Moment bounds for a linear bridge between formally t₂g³ and t₂g⁵ ions

The cluster has eight orbitals and 12 electrons, with model parameters in eV:
- ion A: orbitals xz, yz and xy at ε = −4.6; U = 4, J = 0.6
- ligand L: orbitals x and y at ε = 0; no interaction
- ion B: orbitals xz, yz and xy at ε = −9; U = 4, J = 0.6
Each atom has Σ εᵢnᵢ + U Σ nᵢ↑nᵢ↓, plus Kanamori's (U − 5J/2)nᵢnⱼ − 2J Sᵢ·Sⱼ + J(c†ᵢ↑c†ᵢ↓cⱼ↓cⱼ↑ + h.c.) for each pair of its orbitals. The hopping −t Σσ (c†ᵢσ cⱼσ + h.c.) has t = 0.5 for A(xz)–L(x), A(yz)–L(y), B(xz)–L(x) and B(yz)–L(y).

E(S) is this finite model's lowest energy with total spin S, measured from −24.2 eV, the rounded minimum without hopping. Do high-degree operators on single atoms or bilinears between atoms give the better lower bound?

Bounds are rounded outwards (lower ones down, upper ones up). Gaps and percentages come from the printed numbers, and those marked ≤ are rounded up.

Writing n(s) for n electrons with spin s, the interacting atoms have these lowest energies at and near their fillings:
- A: 2(0) at −5.8; 2(1) at −7; 3(1/2) at −5.4; 3(3/2) at −7.2; 4(0) at −1; 4(1) at −2.2
- B: 4(0) at −18.6; 4(1) at −19.8; 5(1/2) at −17; 6(0) at −12

Without hopping, a lowest state has 3(3/2) on A, 4(0) on L and 5(1/2) on B, at −7.2 − 17. With it, numerical eigenvectors give E(0) ≤ 1.5849, E(1) ≤ −0.15100 and E(2) ≤ −0.14852. For certified lower bounds we minimize ⟨H⟩ over symmetric moments that make ⟨X†Y⟩ positive semidefinite for X and Y in one list for the whole cluster, in a state annihilated by Σnᵢ − 12, by the total Sᶻ − S and S⁺, and by operators that lead to an impossible sector. The list always has 1, c, c† and the bilinears within each atom.

One route adds the bilinears between atoms, which gives the D, Q and G conditions. The other makes each interacting atom's density matrix positive, and adds the spin-½ parts of its cubic operators c†cc and quintic ones c†c†ccc, with adjoints, in which just one orbital, a hopping one, appears an odd number of times. For example, with A's orbitals numbered in order, the commutator of c₁↑ with that atom's energy is −4.6c₁↑ + 4n₁↓c₁↑ + 2.2n₂↑c₁↑ + 2.8n₂↓c₁↑ − 0.6S⁻₂c₁↓ + 0.6c†₁↓c₂↓c₂↑ + 2.2n₃↑c₁↑ + 2.8n₃↓c₁↑ − 0.6S⁻₃c₁↓ + 0.6c†₁↓c₃↓c₃↑. Spin dressing adds Sᶻc↑ + S⁻c↓, with an ion's spin and another atom's hopping electron.

constraints | moments for each S | seconds | E(1) ≥ | E(2) ≥ | gap/|E(1)|
atomic density matrices | 232, 232 | 0.8 | −0.2471 | −0.1576 | 64%
those + cubic | 386, 386 | 1.9 | −0.1569 | −0.1520 | 3.9%
those + cubic + quintic | 1792, 1792 | 82 | −0.1548 | −0.1520 | 2.5%
DQG | 366, 366 | 1.0 | −0.15131 | −0.14853 | 0.21%
DQG + atomic density matrices | 442, 442 | 3.7 | −0.15117 | −0.14853 | 0.11%
both routes | 1946, 1946 | 122 | −0.15110 | −0.14853 | 0.066%
both + spin dressing | 2312, 2312 | 212 | −0.15109 | −0.14853 | 0.060%

For the triplet, which hopping takes down to −0.151 eV, DQG ends within 0.31 meV, while the atomic route leaves 3.8 meV. The trial states put the quintet 2.48 meV above the triplet, and the table proves at least 2.47 meV. These are some uncertified optimal moments for S = 1, each rounded on its own, where a hop is Σσ (c†c + h.c.).

mean of | first row | with cubic | DQG | last row | trial state, symmetrized
electrons in A(xz) | 1.000 | 1.013 | 1.012 | 1.010 | 1.010
electrons in A(xy) | 1.046 | 1.000 | 1.001 | 1.000 | 1.000
electrons in L(x) | 1.975 | 1.984 | 1.985 | 1.985 | 1.985
electrons in B(xz) | 1.502 | 1.503 | 1.503 | 1.505 | 1.505
electrons in B(xy) | 2.000 | 2.000 | 2.000 | 2.000 | 2.000
spin squared on A | 3.666 | 3.702 | 3.706 | 3.713 | 3.714
spin squared on B | 0.747 | 0.744 | 0.746 | 0.742 | 0.742
hop A(xz)–L(x) | 0.301 | 0.211 | 0.201 | 0.201 | 0.201
hop L(x)–B(xz) | 0.201 | 0.115 | 0.105 | 0.104 | 0.103
spin product of A and B | −1.200 | −1.221 | −1.226 | −1.228 | −1.228

Scaling every hopping changes the comparison as follows.

S | factor | E(S) ≤ | with cubic | gap | DQG | gap
1 | 0.25 | −0.009379 | −0.009404 | 0.27% | −0.009380 | ≤0.02%
1 | 0.5 | −0.037563 | −0.03795 | 1.0% | −0.037575 | 0.032%
1 | 2 | −0.6151 | −0.6919 | 12% | −0.6231 | 1.3%
1 | 4 | −2.5913 | −3.033 | 17% | −2.6415 | 1.9%
2 | 0.25 | −0.009368 | −0.009386 | 0.19% | −0.009370 | ≤0.03%
2 | 0.5 | −0.037404 | −0.03766 | 0.68% | −0.037405 | ≤0.01%
2 | 2 | −0.57883 | −0.6101 | 5.4% | −0.57896 | 0.022%
2 | 4 | −2.1333 | −2.262 | 6.0% | −2.1354 | 0.098%